Building the Kantorovich potential of three electrons on 8 sites of a square lattice

A finite lattice model has three electrons, at most one per site. The sites are A (0,0), B (0,1), C (0,2), D (1,2), E (2,2), F (0,3), G (1,3), H (2,3):

  A
  B
  C D E
  F G H

The screened pair energy 100 exp(−r/2)/r is rounded to w = 61, 35, 18, 15, 9, 7, 7, 5 at squared distances r² = 1, 2, 4, 5, 8, 9, 10, 13. The mean occupations are ρ = A 0.1, B 0.4, C 0.5, D 0.5, E 0.4, F 0.4, G 0.4, H 0.3. A plan is a mixture of configurations (lists of occupied sites) with these means, and V is the least mean repulsion of any plan. No quantum state with these occupations has less.

The pair energies are
   B  C  D  E  F  G  H
A 61 18 15  9  7  7  5
B    61 35 15 18 15  9
C       61 18 61 35 15
D          61 35 61 35
E             15 35 61
F                61 18
G                   61

Given any potential u on the sites, call a configuration's repulsion minus its sum of u its net energy. If c is the lowest of the 56 net energies, averaging gives V ≥ c + Σ u_i ρ_i. Start from u = 0. The lowest configuration is AFH, so V ≥ c = 7 + 5 + 18 = 30.

If every lowest configuration has at most k electrons in a set S, but ρ(S) > k, raising u on S by δ gains δ(ρ(S) − k), until a fuller configuration ties. Each step scans many sets for an S with a large gain. It lists the configurations that are lowest, then one that ties with them soonest and its present net energy.
1. S = CDEFGH has ρ = 2.5 but gets 2 from AFH. CEG has 3 there, at 88, so δ = 58. Now u = (0, 0, 58, 58, 58, 58, 58, 58), c = −86, V ≥ 59.
2. S = BCDFG has ρ = 2.2 but gets at most 2 from AFH, CEG, DFH. BDF has 3 there, at 88 − 58 − 58 = −28, so δ = 58. Now u = (0, 58, 116, 116, 58, 116, 116, 58), c = −202, V ≥ 70.6.
3. S = ABCDEH has ρ = 2.2 but gets 2 from BDF, CEG, DFH. CDH has 3 there, at 111 − 116 − 116 − 58 = −179, so δ = 23. Now u = (23, 81, 139, 139, 81, 116, 116, 81), c = −248, V ≥ 75.2.
4. S = ABEH has ρ = 1.2 but gets 1 from BDF, CDH, CEG, DFH. BFH has 2 there, at 45 − 81 − 116 − 81 = −233, so δ = 15. Now u = (38, 96, 139, 139, 96, 116, 116, 96), c = −263, V ≥ 78.2.
5. S = A has ρ = 0.1 but gets none from BDF, BFH, CDH, CEG, DFH. ADF has 1 there, at 57 − 38 − 139 − 116 = −236, so δ = 27. Now u = (65, 96, 139, 139, 96, 116, 116, 96), c = −263, V ≥ 80.9.
6. S = ABDEGH has ρ = 2.1 but gets 2 from ADF, BDF, BFH, CDH, CEG, DFH. BDH has 3 there, at 79 − 96 − 139 − 96 = −252, so δ = 11. Now u = (76, 107, 139, 150, 107, 116, 127, 107), c = −285, V ≥ 82.

The lowest configurations can now be mixed into ρ, and such a plan attains the bound:
probability | configuration | repulsion | sum of u
0.4 | CEG | 18 + 35 + 35 = 88 | 373
0.2 | BDF | 35 + 18 + 35 = 88 | 373
0.1 | ADF | 15 + 7 + 35 = 57 | 342
0.1 | BDH | 35 + 9 + 35 = 79 | 364
0.1 | BFH | 18 + 9 + 18 = 45 | 330
0.1 | CDH | 61 + 15 + 35 = 111 | 396
Hence V = 0.4·88 + 0.2·88 + 0.1·57 + 0.1·79 + 0.1·45 + 0.1·111 = 82, which is 62.63 below the mean field, Σ_{i<j} w_ij ρ_i ρ_j = 144.63. Relative to that 62.63, the gap was 83% initially, 37% after step 1, 11% after step 3 and 1.8% after step 5.